A waveguide of width 4 with two bulges

x | 0 | 3 | 7 | 10 | 14 | 16 | 17 | 18 | 20 | 22 | 28 | 34 | 36
ceiling | 4 | 2 | 2 | 2 | 2 | 4 | 2 | 4 | 2 | 1 | −1 | −1 | 0
floor | 0 | 0 | 0 | −1 | −2 | −3 | −2 | −3 | −2 | −1 | −3 | −5 | −4

Two hard walls run straight between these heights, and level beyond them. Bound the eigenvalues λₙ of −∇² below the continuum.

Bounds are rounded outwards (lower ones down, upper ones up). Gaps and percentages come from the printed numbers.

The continuum's edge is π²/16 = 0.6168503. A cross-section of width w costs at least V = π²/w², so the lowest level of −f″ + Vf is a lower bound. Trial states f(x) times the local transverse ground state instead see W = V + (π²(a² + ab + b²)/3 + (a − b)²/4)/w², where a and b are the floor's and ceiling's slopes. So every level of −f″ + Wf is an upper bound (Born–Huang).

x | w | a, b | Ww²
0 to 3 | 4 to 2 | 0, −2/3 | 31π²/27 + 1/9 = 11.44
3 to 7 | 2 | 0, 0 | π² = 9.870
7 to 10 | 2 to 3 | −1/3, 0 | 28π²/27 + 1/36 = 10.26
10 to 14 | 3 to 4 | −1/4, 0 | 49π²/48 + 1/64 = 10.09
14 to 16 | 4 to 7 | −1/2, 1 | 5π²/4 + 9/16 = 12.90
16 to 17 | 7 to 4 | 1, −2 | 2π² + 9/4 = 21.99
17 to 18 | 4 to 7 | −1, 2 | 2π² + 9/4 = 21.99
18 to 20 | 7 to 4 | 1/2, −1 | 5π²/4 + 9/16 = 12.90
20 to 22 | 4 to 2 | 1/2, −1/2 | 13π²/12 + 1/4 = 10.94
22 to 28 | 2 | −1/3, −1/3 | 10π²/9 = 10.97
28 to 34 | 2 to 4 | −1/3, 0 | 28π²/27 + 1/36 = 10.26
34 to 36 | 4 | 1/2, 1/2 | 5π²/4 = 12.34

At the energy edge − κ², the solution that decays on the left starts with f′/f = κ. By Sturm, a level lies lower exactly if f has a node or ends with f′/f < −κ. In unit steps, integrate with each step's least V at κ = 0.53, and with its largest W at κ = 0. The integration carries unrounded values.

to x | w there | least V | f′/f | largest W | f′/f
1 | 10/3 | 0.617 | 0.530 | 1.030 | 0.364
2 | 8/3 | 0.888 | 0.689 | 1.609 | 0.877
3 | 2 | 1.388 | 0.975 | 2.861 | 1.459
4 | 2 | 2.467 | 1.429 | 2.467 | 1.367
5 | 2 | 2.467 | 1.458 | 2.467 | 1.361
6 | 2 | 2.467 | 1.460 | 2.467 | 1.360
7 | 2 | 2.467 | 1.460 | 2.467 | 1.360
8 | 7/3 | 1.813 | 1.235 | 2.566 | 1.394
9 | 8/3 | 1.388 | 1.050 | 1.885 | 1.152
10 | 3 | 1.097 | 0.901 | 1.443 | 0.944
11 | 13/4 | 0.934 | 0.799 | 1.121 | 0.760
12 | 7/2 | 0.806 | 0.713 | 0.955 | 0.632
13 | 15/4 | 0.702 | 0.635 | 0.824 | 0.519
14 | 4 | 0.617 | 0.564 | 0.718 | 0.410
15 | 11/2 | 0.326 | 0.354 | 0.806 | 0.425
16 | 7 | 0.201 | 0.155 | 0.426 | 0.152
17 | 4 | 0.201 | 0.013 | 1.374 | 0.679
18 | 7 | 0.201 | −0.127 | 1.374 | 0.834
19 | 11/2 | 0.201 | −0.309 | 0.426 | 0.333
20 | 4 | 0.326 | −0.461 | 0.806 | 0.389
21 | 3 | 0.617 | −0.352 | 1.216 | 0.672
22 | 2 | 1.097 | 0.363 | 2.736 | 1.398
23 | 2 | 2.467 | 1.368 | 2.742 | 1.454
24 | 2 | 2.467 | 1.455 | 2.742 | 1.457
25 | 2 | 2.467 | 1.460 | 2.742 | 1.458
26 | 2 | 2.467 | 1.460 | 2.742 | 1.458
27 | 2 | 2.467 | 1.460 | 2.742 | 1.458
28 | 2 | 2.467 | 1.460 | 2.742 | 1.458
29 | 7/3 | 1.813 | 1.235 | 2.566 | 1.400
30 | 8/3 | 1.388 | 1.050 | 1.885 | 1.152
31 | 3 | 1.097 | 0.901 | 1.443 | 0.945
32 | 10/3 | 0.888 | 0.776 | 1.140 | 0.770
33 | 11/3 | 0.734 | 0.669 | 0.924 | 0.617
34 | 4 | 0.617 | 0.574 | 0.763 | 0.476
35 | 4 | 0.617 | 0.545 | 0.771 | 0.429
36 | 4 | 0.617 | 0.535 | 0.771 | 0.409

The first ends above −0.53 with no node, so no level is below 0.3359. The second fails to show binding. These and finer steps give these levels, where with V only the first is a bound:

step | levels with V | with W
1 | 0.3455 | unbound
1/4 | 0.4185 | unbound
1/32 | 0.4465 | unbound

Cutting off a lead 1.5 widths down with a Robin wall of coefficient κ leaves a tail that costs at least its threshold minus κ². So λₙ is at least the smaller of that and the cut region's n-th level, which finite elements bound by Lehmann–Goerisch. The same functions, with tails that decay at the rate κ, give upper bounds. Binding is the edge minus the upper bound.

n | κ | lower | upper | binding/edge | gap/binding
1 | 0.2964 | 0.528925 | 0.528941 | 14.3% | 0.018%

Neumann cuts at x = 0 and 36 leave level 2 at or above 0.7851, so exactly one level lies below the edge. Of the binding energy of λ₁, in steps of 1/32, V gives 194%, and W gives nothing.